Exactly solvable pieces for the SU(3) Heisenberg model on the anisotropic triangular lattice, J = (1, 3/4)

SU(3) spins, each with three colours, sit on the infinite anisotropic triangular lattice. Its 2D cell has one site (A), and A(0,1) is A shifted by (0,1) cells. Each cell's three bonds form two symmetry classes:
class 1, J₁ = 1: A–A(0,1), A–A(1,−1) (making a connected net)
class 2, J₂ = 3/4: A–A(1,0) (making chains)
H = Σ J Pᵢⱼ counts each bond once, and Pᵢⱼ swaps two sites' colours. Bound the ground-state energy per site, e.

Decimal bounds are rounded outwards (lower ones down, upper ones up). Gaps and percentages come from the printed numbers.

Let pₖ be the mean of ⟨P⟩ over class k. The classes have 2 and 1 bonds per site, so e = 2p₁ + (3/4)p₂. An operator inequality on a small piece, averaged over its symmetry copies, constrains p₁ and p₂ in any state. Minimizing e under such constraints gives a lower bound. A piece's sites are numbered as listed. The sum C of all swaps within a set equals Σ (column − row) over the boxes of its Young diagram, which has at most three rows, and subsets' diagrams combine by the Littlewood–Richardson rule. Diagrams are given by row lengths, in the order of the C terms.

Single bonds allow −1 ≤ p₁, p₂ ≤ 1, so e ≥ −11/4, with the optimum p = (−1, −1).

Stars.
(a) On the four-arm star {A, A(0,1), A(0,−1), A(1,−1), A(−1,1)}, P₁₂+P₁₃+P₁₄+P₁₅ = C(1…5) − C(2…5) has minimum −2, at [2,2,1] [2,2] (C = −2, 0) and [3,1,1] [3,1] (C = 0, 2), and next −1, at [4,1] [4] (C = 5, 6). Its four bonds of class 1 give 4p₁ ≥ −2, which the last optimum's −4 violates.
(b) On the six-arm star {A, A(1,0), A(−1,0), A(0,1), A(0,−1), A(1,−1), A(−1,1)}, P₁₂+P₁₃+P₁₄+P₁₅+P₁₆+P₁₇ = C(1…7) − C(2…7) has minimum −2, at [3,3,1] [3,3] (C = 1, 3), [4,2,1] [4,2] (C = 3, 5) and [5,1,1] [5,1] (C = 7, 9), and next −1. Its bonds 1–4, 1–5, 1–6, 1–7 (class 1) and 1–2, 1–3 (class 2) give 4p₁ + 2p₂ ≥ −2, which the last optimum's −6 violates.
By (a) and (b), e = (1/8)(4p₁) + (3/8)(4p₁ + 2p₂) ≥ −1/4 − 3/4 = −1, now at p = (−1/2, 0).

Simplices gain nothing, as p = (−1/2, 0) still satisfies the one inequality kept for these pieces: 2p₁ + p₂ ≥ −3, from equal weights on the triangle {A, A(1,0), A(0,1)}.

Complete multipartite pieces.
(c) On the square {A, A(1,0), A(0,1), A(1,−1)} (opposite corners first), P₁₃+P₁₄+P₂₃+P₂₄ = C(1…4) − C(3,4) − C(1,2) has minimum −2, at [2,1,1] [2] [1,1] (C = −2, 1, −1) and [2,2] [2] [2] (C = 0, 1, 1), up to swapping like groups of sites, and next 0, for example at [2,1,1] [1,1] [1,1] (C = −2, −1, −1). Its four bonds of class 1 give 4p₁ ≥ −2, which the last optimum's −2 just meets.
They gain nothing, as p = (−1/2, 0) still satisfies both inequalities kept for these pieces. The other is 2p₁ + 2p₂ ≥ −2, from equal weights on the square {A, A(0,1), A(1,0), A(−1,1)} (opposite corners first).

Pieces with weighted inner bonds gain nothing, as p = (−1/2, 0) still satisfies all 24 inequalities kept for these pieces, which aren't listed here.

Trial states give upper bounds.
A group of n sites, antisymmetrized in n colours, has P = −1 inside. Between groups of n and m sites with s colours in common, ⟨P⟩ = s/(nm).
Colour {A} with 1 and {A(1,0), A(0,1)} with 2,3, and repeat by (1,1) and (1,−2). Then p₁ = (−1 + 4 × 0 + 1/2)/6 = −1/12 and p₂ = (2 × 0 + 1/2)/3 = 1/6, so e ≤ −1/24 < −0.0416.
Colour {A, A(1,0), A(0,1)} with 1,2,3, and repeat by (1,1) and (1,−2). Then p₁ = (2 × (−1) + 4 × 1/3)/6 = −1/9 and p₂ = (−1 + 2 × 1/3)/3 = −1/9, so e ≤ −11/36 < −0.3055.
Random colours have e = 11/12, and the second state gains 11/9 on that.

Each row keeps the pieces above it, except in the last column. Gaps run from the exact fractions above to the −11/36 of the second state, relative to that gain.
pieces added | inequalities kept for these pieces (the strongest for each left side) | e ≥ | gap | e ≥ from these and single bonds
single bonds | 4 | −2.7500 | 200% | −2.7500
stars | 6 | −1.0000 | 57% | −1.0000
simplices | 1 | −1.0000 | 57% | −2.7500
complete multipartite pieces | 2 | −1.0000 | 57% | −1.3750
pieces with weighted inner bonds | 24 | −1.0000 | 57% | −1.2143
The last column also rests on:
  5p₁ + 3p₂ ≥ −4, from weights 2 (3–4, 3–5) and 1 (1–2, 1–3, 1–4, 1–5) on the 5-site piece {A, A(0,−1), A(0,1), A(1,0), A(−1,1)}
  8p₁ + 2p₂ ≥ −4, from weights 1 (1–2, 1–3, 1–4, 1–5, 1–6, 1–7, 2–3, 2–4, 5–6, 5–7) on the 7-site piece {A, A(1,0), A(0,1), A(1,−1), A(−1,0), A(0,−1), A(−1,1)}
  for complete multipartite pieces, e = (5/16)(4p₁) + (3/8)(2p₁ + 2p₂) ≥ −5/8 − 3/4 = −11/8
  for pieces with weighted inner bonds, e = (1/7)(5p₁ + 3p₂) + (9/56)(8p₁ + 2p₂) ≥ −4/7 − 9/14 = −17/14
Of the inequalities kept in all rows together, 26 aren't printed above, as no bound in the table needs them.

So −1.0000 ≤ e ≤ −0.3055. The second state leaves slack 14/9 in (a) and 4/3 in (b). Multiplied by 1/8 and 3/8, that is 28% and 72% of the gap of 25/36. With e ≤ −11/36, single bonds and the lettered inequalities force −0.500 ≤ p₁ ≤ 0.223; p₂ ≤ 0.926.

Varying J₂ alone needs no new inequality. The bound is then a broken line:
J₂ | optimal p | e ≥
0 to 1 | (−1/2, 0) | −1
1 to 2 | (0, −1) | −J₂